Be₂⁷⁺ at a bond length of 1, lowest δg state: bounding the mean distance from a nucleus from both sides by a moment bootstrap

An electron moves around two fixed nuclei on the z axis: A, of charge 4, at z = −0.5, and B, of charge 4, at z = 0.5. Its distances are a from A and b from B. E is the lowest level with angular momentum 2 about the z axis. In atomic units, without the constant Coulomb energy between A and B,
  H = −∇²/2 + V, with V = −4/a − 4/b.
Take it as known from a trial state that E ≤ −3.11112. The trial state's other means are not bounds, however. The task is to bound the mean distance from a nucleus in the exact state, without a basis set.

The configurations are |a − b| ≤ 1 ≤ a + b. Let c = (a² + b² − 1)/(2ab), the cosine of the angle between the directions to A and B. The lowest state is unique and has no nodes beyond those that its symmetry forces, so it is χ times a function of a and b that is symmetric in a and b, where χ = (x + iy)². As ∇²χ = 0, ∇²(χf) = χΔf, where Δf = ∇²f + 2∇χ·∇f/χ. Then
  |∇a|² = 1, |∇b|² = 1, ∇a·∇b = c, Δa = 6/a, Δb = 6/b.
The quantity to bound is the mean of O = a/2 + b/2. In the trial state, which comes from a large variational calculation, this mean is about 1.617 (computed).

Let ψ be the lowest state, ⟨X⟩ the mean of X with weight |ψ|², and g = ∇ ln(ψ/χ). For any function f, ⟨f(H − E)⟩ = 0, which after integrating by parts reads
  ⟨f|g|²/2 + f(V − E) − Δf/4⟩ = 0.
For any vector field Y, integrating by parts gives
  ⟨Y·g + div Y/2⟩ = 0,
where div includes the weight |χ|², so that div(h∇v) = ∇h·∇v + hΔv. Here Y and ∇f must stay bounded near the charges, have no jumps, and grow at most like a power, so that no boundary term is left. The bootstrap keeps a few of these identities, forgets that they come from a wave function, and allows any probability distribution of the configuration and of g that satisfies them. The bound is the most extreme mean of any allowed distribution. An identity that this distribution already satisfies can't improve it alone. One that it violates may not either, if other distributions tie with it. To prove a bound, add the identities with multipliers, so that f and Y become sums. Completing the square in g gives
  ⟨f(V − E) − Δf/4 + div Y/2 − |Y|²/(2f)⟩ ≤ 0, provided that f ≥ 0.
As f ≥ 0, this stays true with E raised to −3.11112. Call the function in these brackets U. Then if O + U ≥ C everywhere, ⟨O⟩ ≥ C, and if O − U ≤ C everywhere, ⟨O⟩ ≤ C. “Proved” means that this was verified rigorously for all configurations by Bernstein subdivision. Proved bounds are rounded outwards. Limits are for ε → 0⁺, and a vanishing probability can still add to a mean that is large there. The distributions are rounded, so they meet even the kept identities only to within about 3% of their terms.

Each round scans a list of 16 simple identities for single additions, taking each f with its matching Y. It also looks for groups, by adding all the identities up to some degree and, if they gain, dropping the least useful in turn. It sets aside additions that gain too little, are numerically doubtful, or would bring more than 6 new identities or 14 in all. Of the rest it keeps the one with the largest estimate of ln(old gap/new gap)/(n + 1), even if another has a better bound. Here n is the number of identities added, and the gap is to the trial state's mean of O. Any other additions shown are picked afterwards, and only if their bounds are worse and don't nearly tie. The tests on the distributions also come afterwards, and play no part in the choice.

First the lower bound. Start with (1) and (2):
  (1) f = 1: ⟨|g|²⟩/2 − 4⟨1/a⟩ − 4⟨1/b⟩ − E = 0.
  (2) Y = ∇a + ∇b: ⟨∇a·g⟩ + ⟨∇b·g⟩ + 3⟨1/a⟩ + 3⟨1/b⟩ = 0.
With f = 0.22 and Y = 0.4∇a + 0.4∇b, ⟨O⟩ ≥ 1.06 is proved.
The allowed distribution with the smallest ⟨O⟩ is about this one (computed), which no wave function has:
  probability 1 at a = 1.57, b = 0.57 (on the axis, on the side of B), with g = −1.82∇a − 1.82∇b

Round 1. Some of the candidate identities, tested on this distribution with E = −3.11112:
  (3) f = a + b: ⟨(a + b)|g|²⟩/2 − 3⟨1/a⟩/2 − 3⟨1/b⟩/2 − 8 − 4⟨a/b⟩ − 4⟨b/a⟩ − E⟨a + b⟩ = 0.
    Here the left side is 14.2 − 1.0 − 2.6 − 8.0 − 11.0 − 1.5 + 6.7 ≈ −3.2.
  (4) Y = a∇b + b∇a: ⟨b∇a·g⟩ + ⟨a∇b·g⟩ + 3⟨a/b⟩ + 3⟨b/a⟩ + ⟨c⟩ = 0.
    Here the left side is −2.07 − 5.71 + 8.26 + 1.09 + 1.00 ≈ 2.57.
  (5) f = a²b + ab²: ⟨(a²b + ab²)|g|²⟩/2 − 3⟨a²/b⟩/2 − 7⟨a⟩/2 − 3⟨b²/a⟩/2 − 7⟨b⟩/2 − 4⟨a²⟩ − 8⟨ab⟩ − ⟨ac⟩ − 4⟨b²⟩ − ⟨bc⟩ − E⟨a²b + ab²⟩ = 0.
    Here the left side is 12.7 − 6.5 − 5.5 − 0.3 − 2.0 − 9.9 − 7.2 − 1.6 − 1.3 − 0.6 + 6.0 ≈ −16.2.
  (6) Y = a²b∇b + ab²∇a: ⟨ab²∇a·g⟩ + ⟨a²b∇b·g⟩ + 7⟨a²⟩/2 + 7⟨b²⟩/2 + 2⟨abc⟩ = 0.
    Here the left side is −1.86 − 5.11 + 8.63 + 1.14 + 1.79 ≈ 4.59.
  (7) Y = a²b∇a + ab²∇b: ⟨a²b∇a·g⟩ + ⟨ab²∇b·g⟩ + 8⟨ab⟩ + ⟨a²c⟩/2 + ⟨b²c⟩/2 = 0.
    Here the left side is −5.11 − 1.86 + 7.16 + 1.23 + 0.16 ≈ 1.58.
Adding identities to those kept so far would give (computed):
  (3) and (4): ⟨O⟩ ≥ 1.42
  (5), (6) and (7): ⟨O⟩ ≥ 1.28
Keep (3) and (4). Leaving one of them out would give, for example (computed):
  (3) alone: no gain (meaning under about 1% of what is left to gain)
With f = 0.97 + 0.212a + 0.212b and Y = (1.2 + 0.7b)∇a + (1.2 + 0.7a)∇b, ⟨O⟩ ≥ 1.41 is proved.
The allowed distribution with the smallest ⟨O⟩ is about this one (computed), which no wave function has:
  probability 0.55 at a = 1.06, b = 1.06 (in the midplane), with g = −1.37∇a − 1.37∇b
  probability 0.45 at a = 2.18, b = 1.18 (on the axis, on the side of B), with g = −1.2∇a − 1.62∇b
  probability 0.079ε at a = 1/ε + 1, b = 1/ε (far away, on the axis, on the side of B), with g = −1.65∇a − 1.65∇b

Round 2. Some of the candidate identities, tested on this distribution with E = −3.11112:
  (5) as above.
    Here the left side tends to +∞.
  (6) as above.
    Here the left side tends to −∞.
  (7) as above.
    Here the left side tends to −∞.
  (8) f = a² + b²: ⟨(a² + b²)|g|²⟩/2 − 7 − 4⟨a²/b⟩ − 4⟨a⟩ − 4⟨b²/a⟩ − 4⟨b⟩ − E⟨a² + b²⟩ = 0.
    Here the left side tends to +∞.
  (9) Y = a²∇a + b²∇b: ⟨a²∇a·g⟩ + ⟨b²∇b·g⟩ + 4⟨a⟩ + 4⟨b⟩ = 0.
    Here the left side tends to −∞.
  (10) Y = a²∇b + b²∇a: ⟨b²∇a·g⟩ + ⟨a²∇b·g⟩ + 3⟨a²/b⟩ + 3⟨b²/a⟩ + ⟨ac⟩ + ⟨bc⟩ = 0.
    Here the left side tends to −∞.
  (11) Y = a∇a + b∇b: ⟨a∇a·g⟩ + ⟨b∇b·g⟩ + 7 = 0.
    Here the left side is −4.27 − 3.00 + 7.00 ≈ −0.27.
Adding identities to those kept so far would give (computed):
  (5), (6) and (7): ⟨O⟩ ≥ 1.494
  (8), (9) and (10): ⟨O⟩ ≥ 1.518
  (11): ⟨O⟩ ≥ 1.442
Keep (8), (9) and (10). Leaving one of them out would give, for example (computed):
  (8) and (9) alone: ⟨O⟩ ≥ 1.472
  (8) and (10) alone: ⟨O⟩ ≥ 1.480
With f = 2.649 + 0.16a + 0.16b + 0.009a² + 0.009b² and Y = (2.96 + 0.8b − 0.13a² + 0.11b²)∇a + (2.96 + 0.8a + 0.11a² − 0.13b²)∇b, ⟨O⟩ ≥ 1.515 is proved.
The allowed distribution with the smallest ⟨O⟩ is about this one (computed), which no wave function has:
  probability 0.42 at a = 2.06, b = 2.06 (in the midplane), with g = −1.34∇a − 1.34∇b
  probability 0.4 at a = 1.19, b = 1.19 (in the midplane), with g = −1.27∇a − 1.27∇b
  probability 0.18 at a = 1.3, b = 0.6 (on the side of B), with g = −1.1∇a − 1.39∇b
  probability 0.014ε² at a = 1/ε + 1, b = 1/ε (far away, on the axis, on the side of B), with g = 1.11∇a + 1.11∇b

Round 3. Some of the candidate identities, tested on this distribution with E = −3.11112:
  (11) as above.
    Here the left side is −3.65 − 3.41 + 7.00 ≈ −0.06.
  (12) Y = ab∇a + ab∇b: ⟨ab∇a·g⟩ + ⟨ab∇b·g⟩ + ⟨a(7 + c)⟩/2 + ⟨b(7 + c)⟩/2 = 0.
    Here the left side is −5.93 − 5.95 + 6.13 + 5.64 ≈ −0.11.
  (13) f = ab: ⟨ab|g|²⟩/2 − 3⟨a/b⟩/2 − 3⟨b/a⟩/2 − 4⟨a⟩ − 4⟨b⟩ − ⟨c⟩/2 − E⟨ab⟩ = 0.
    Here the left side is 7.93 − 1.82 − 1.35 − 6.30 − 5.80 − 0.38 + 7.79 ≈ 0.07.
Adding identities to those kept so far would give (computed):
  (11): ⟨O⟩ ≥ 1.583
  (12): ⟨O⟩ ≥ 1.533
  (12) and (13): ⟨O⟩ ≥ 1.542
Keep (11). With f = 4.856 − 0.67a − 0.67b + 0.05a² + 0.05b² and Y = (5.1 − 1.5a + 0.5b + 0.13a² − 0.1b²)∇a + (5.1 + 0.5a − 1.5b − 0.1a² + 0.13b²)∇b, ⟨O⟩ ≥ 1.582 is proved.
The allowed distribution with the smallest ⟨O⟩ is about this one (computed), which no wave function has:
  probability 0.55 at a = 1.33, b = 0.94 (on the side of B), with g = −1.07∇a − 1.24∇b
  probability 0.45 at a = 2.32, b = 1.93 (on the side of B), with g = −1.18∇a − 1.34∇b

Round 4. Some of the candidate identities, tested on this distribution with E = −3.11112:
  (14) f = a³ + b³: ⟨(a³ + b³)|g|²⟩/2 − 6⟨a⟩ − 6⟨b⟩ − 4⟨a³/b⟩ − 4⟨a²⟩ − 4⟨b³/a⟩ − 4⟨b²⟩ − E⟨a³ + b³⟩ = 0.
    Here the left side is 30.7 − 10.7 − 8.3 − 17.2 − 13.6 − 7.0 − 8.6 + 33.0 ≈ −1.7.
  (15) Y = a³∇b + b³∇a: ⟨b³∇a·g⟩ + ⟨a³∇b·g⟩ + 3⟨a³/b⟩ + 3⟨b³/a⟩ + 3⟨a²c⟩/2 + 3⟨b²c⟩/2 = 0.
    Here the left side is −8.6 − 16.1 + 12.9 + 5.2 + 4.3 + 2.8 ≈ 0.5.
  (16) Y = a³∇a + b³∇b: ⟨a³∇a·g⟩ + ⟨b³∇b·g⟩ + 9⟨a²⟩/2 + 9⟨b²⟩/2 = 0.
    Here the left side is −15.9 − 8.7 + 15.3 + 9.7 ≈ 0.4.
  (13) as above.
    Here the left side is 7.62 − 1.98 − 1.14 − 7.10 − 5.54 − 0.39 + 8.41 ≈ −0.12.
  (12) as above.
    Here the left side is −6.12 − 6.19 + 6.93 + 5.41 ≈ 0.03.
  (5) as above.
    Here the left side is 29.4 − 3.4 − 6.2 − 1.6 − 4.8 − 13.6 − 21.6 − 1.4 − 8.6 − 1.1 + 31.5 ≈ −1.4.
  (6) as above.
    Here the left side is −10.5 − 13.0 + 11.9 + 7.6 + 4.6 ≈ 0.6.
  (7) as above.
    Here the left side is −12.9 − 10.6 + 21.6 + 1.4 + 0.9 ≈ 0.4.
Adding identities to those kept so far would give (computed):
  (14), (15) and (16): ⟨O⟩ ≥ 1.599
  (12) and (13): ⟨O⟩ ≥ 1.584
  (5), (6) and (7): ⟨O⟩ ≥ 1.595
  (12): no gain
Keep (14), (15) and (16). Leaving one of them out would give, for example (computed):
  (14) and (15) alone: ⟨O⟩ ≥ 1.591
  (14) and (16) alone: ⟨O⟩ ≥ 1.595
With f = 3.571 + 0.713a + 0.713b − 0.62a² − 0.62b² + 0.089a³ + 0.089b³ and Y = (4.17 − 0.3a + 2.04b − 0.74a² − 0.74b² + 0.15a³ + 0.07b³)∇a + (4.17 + 2.04a − 0.3b − 0.74a² − 0.74b² + 0.07a³ + 0.15b³)∇b, ⟨O⟩ ≥ 1.5977 is proved.

Now the upper bound. Start with (1) and (2).
No bound is found with these alone, so the search first adds (3) and (4).
With f = 0.41 + 0.453a + 0.453b and Y = (0.7 + 0.9b)∇a + (0.7 + 0.9a)∇b, ⟨O⟩ ≤ 1.668 is proved.
The allowed distribution with the largest ⟨O⟩ is about this one (computed), which no wave function has:
  probability 0.58 at a = 1.16, b = 1.16 (in the midplane), with g = −1.19∇a − 1.19∇b
  probability 0.42 at a = 2.87, b = 1.87 (on the axis, on the side of B), with g = −0.932∇a − 1.28∇b

Round 1. Some of the candidate identities, tested on this distribution with E = −3.11112:
  (8) as above.
    Here the left side is 15.7 − 7.0 − 10.1 − 7.5 − 4.7 − 5.8 + 20.2 ≈ 0.8.
  (10) as above.
    Here the left side is −4.76 − 9.16 + 7.57 + 3.55 + 1.63 + 1.21 ≈ 0.04.
  (9) as above.
    Here the left side is −9.16 − 4.76 + 7.51 + 5.83 ≈ −0.58.
  (5) as above.
    Here the left side is 30.3 − 3.8 − 6.6 − 1.8 − 5.1 − 17.0 − 24.3 − 1.6 − 9.0 − 1.2 + 38.9 ≈ −1.2.
  (7) as above.
    Here the left side is −16.1 − 11.1 + 24.3 + 2.0 + 1.0 ≈ 0.1.
  (6) as above.
    Here the left side is −11.1 − 16.1 + 14.8 + 7.9 + 5.5 ≈ 1.0.
  (11) as above.
    Here the left side is −3.97 − 3.04 + 7.00 ≈ −0.01.
Adding identities to those kept so far would give (computed):
  (8), (9) and (10): ⟨O⟩ ≤ 1.626
  (5), (6) and (7): ⟨O⟩ ≤ 1.625
  (11): ⟨O⟩ ≤ 1.666
Keep (5), (6) and (7). Leaving one of them out would give, for example (computed):
  (5) and (7) alone: no gain
  (5) and (6) alone: ⟨O⟩ ≤ 1.651
With f = 1.2531 + 0.432a + 0.432b + 0.01604a²b + 0.01604ab² and Y = (1.56 + 0.97b − 0.04a²b + 0.08ab²)∇a + (1.56 + 0.97a + 0.08a²b − 0.04ab²)∇b, ⟨O⟩ ≤ 1.6251 is proved.
The allowed distribution with the largest ⟨O⟩ is about this one (computed), which no wave function has:
  probability 0.53 at a = 2.09, b = 2.09 (in the midplane), with g = −1.18∇a − 1.18∇b
  probability 0.34 at a = 1.02, b = 1.02 (in the midplane), with g = −1.2∇a − 1.2∇b
  probability 0.13 at a = 1.78, b = 0.86 (on the side of B), with g = −0.972∇a − 1.4∇b
  probability 0.25ε³ at a = 1/ε + 1, b = 1/ε (far away, on the axis, on the side of B), with g = −1.25∇a − 1.25∇b

Round 2. Some of the candidate identities, tested on this distribution with E = −3.11112:
  (11) as above.
    Here the left side is −3.63 − 3.36 + 7.00 ≈ 0.01.
  (8) as above.
    Here the left side is 15.1 − 7.0 − 7.7 − 6.7 − 6.0 − 6.3 + 18.2 ≈ −0.4.
  (10) as above.
    Here the left side is −6.02 − 6.75 + 5.80 + 4.53 + 1.38 + 1.27 ≈ 0.21.
  (9) as above.
    Here the left side is −6.74 − 6.02 + 6.74 + 6.27 ≈ 0.25.
  (12) as above.
    Here the left side is −6.25 − 6.26 + 6.59 + 6.12 ≈ 0.20.
Adding identities to those kept so far would give (computed):
  (11): no gain
  (8), (9) and (10): ⟨O⟩ ≤ 1.6195
  (12): ⟨O⟩ ≤ 1.6192
Keep (12). With f = 0.5598 + 0.2978a + 0.2978b + 0.03448a²b + 0.03448ab² and Y = (0.749 + 0.58b + 0.037ab − 0.014a²b + 0.1ab²)∇a + (0.749 + 0.58a + 0.037ab + 0.1a²b − 0.014ab²)∇b, ⟨O⟩ ≤ 1.6193 is proved.
The allowed distribution with the largest ⟨O⟩ is about this one (computed), which no wave function has:
  probability 0.471 at a = 1.89, b = 1.89 (in the midplane), with g = −1.19∇a − 1.19∇b
  probability 0.39 at a = 1.09, b = 1.09 (in the midplane), with g = −1.18∇a − 1.18∇b
  probability 0.091 at a = 3.27, b = 2.27 (on the axis, on the side of B), with g = −1.02∇a − 1.41∇b
  probability 0.048 at a = 1.53, b = 0.53 (on the axis, on the side of B), with g = −0.903∇a − 1.45∇b
  probability 0.036ε³ at a = 1/ε + 1, b = 1/ε (far away, on the axis, on the side of B), with g = −1.25∇a − 1.25∇b

Round 3. Some of the candidate identities, tested on this distribution with E = −3.11112:
  (11) as above.
    Here the left side is −3.66 − 3.32 + 7.00 ≈ 0.02.
  (13) as above.
    Here the left side is 7.55 − 1.70 − 1.41 − 6.75 − 6.19 − 0.38 + 8.90 ≈ 0.02.
  (16) as above.
    Here the left side is −16.2 − 10.7 + 14.5 + 11.8 ≈ −0.6.
  (9) as above.
    Here the left side is −7.22 − 5.76 + 6.75 + 6.19 ≈ −0.04.
Adding identities to those kept so far would give (computed):
  (11): ⟨O⟩ ≤ 1.61890
  (13): ⟨O⟩ ≤ 1.61855
  (16): ⟨O⟩ ≤ 1.61804
  (9): ⟨O⟩ ≤ 1.61907
Keep (16). With f = 0.20774 + 0.2452a + 0.2452b + 0.0407a²b + 0.0407ab² and Y = (0.343 + 0.42b + 0.053ab − 0.006a³ + 0.015a²b + 0.092ab²)∇a + (0.343 + 0.42a + 0.053ab + 0.092a²b + 0.015ab² − 0.006b³)∇b, ⟨O⟩ ≤ 1.6181 is proved.
The allowed distribution with the largest ⟨O⟩ is about this one (computed), which no wave function has:
  probability 0.475 at a = 2.2, b = 1.9 (on the side of B), with g = −1.13∇a − 1.26∇b
  probability 0.43 at a = 1.46, b = 0.97 (on the side of B), with g = −1.02∇a − 1.31∇b
  probability 0.08 at a = 0.83, b = 0.83 (in the midplane), with g = −1.19∇a − 1.19∇b
  probability 0.015 at a = 4.2, b = 3.2 (on the axis, on the side of B), with g = −1.11∇a − 1.39∇b

Round 4. Some of the candidate identities, tested on this distribution with E = −3.11112:
  (8) as above.
    Here the left side is 15.5 − 7.0 − 9.2 − 7.2 − 4.6 − 5.7 + 18.2 ≈ 0.0.
  (10) as above.
    Here the left side is −5.13 − 7.84 + 6.91 + 3.48 + 1.47 + 1.18 ≈ 0.07.
  (9) as above.
    Here the left side is −7.74 − 5.19 + 7.21 + 5.74 ≈ 0.02.
Adding identities to those kept so far would give (computed):
  (9): ⟨O⟩ ≤ 1.61791
  (10): no gain
  (8), (9) and (10): ⟨O⟩ ≤ 1.61720
Keep (8), (9) and (10). Leaving one of them out would give, for example (computed):
  (8) and (10) alone: ⟨O⟩ ≤ 1.61785
  (8) and (9) alone: ⟨O⟩ ≤ 1.61789
With f = 0.081553 + 0.12835a + 0.12835b + 0.083a² + 0.083b² + 0.02398a²b + 0.02398ab² and Y = (0.164 + 0.193b + 0.05a² + 0.077ab + 0.11b² − 0.0067a³ + 0.0315a²b + 0.035ab²)∇a + (0.164 + 0.193a + 0.11a² + 0.077ab + 0.05b² + 0.035a²b + 0.0315ab² − 0.0067b³)∇b, ⟨O⟩ ≤ 1.61723 is proved.

Together, 1.5977 ≤ ⟨O⟩ ≤ 1.61723.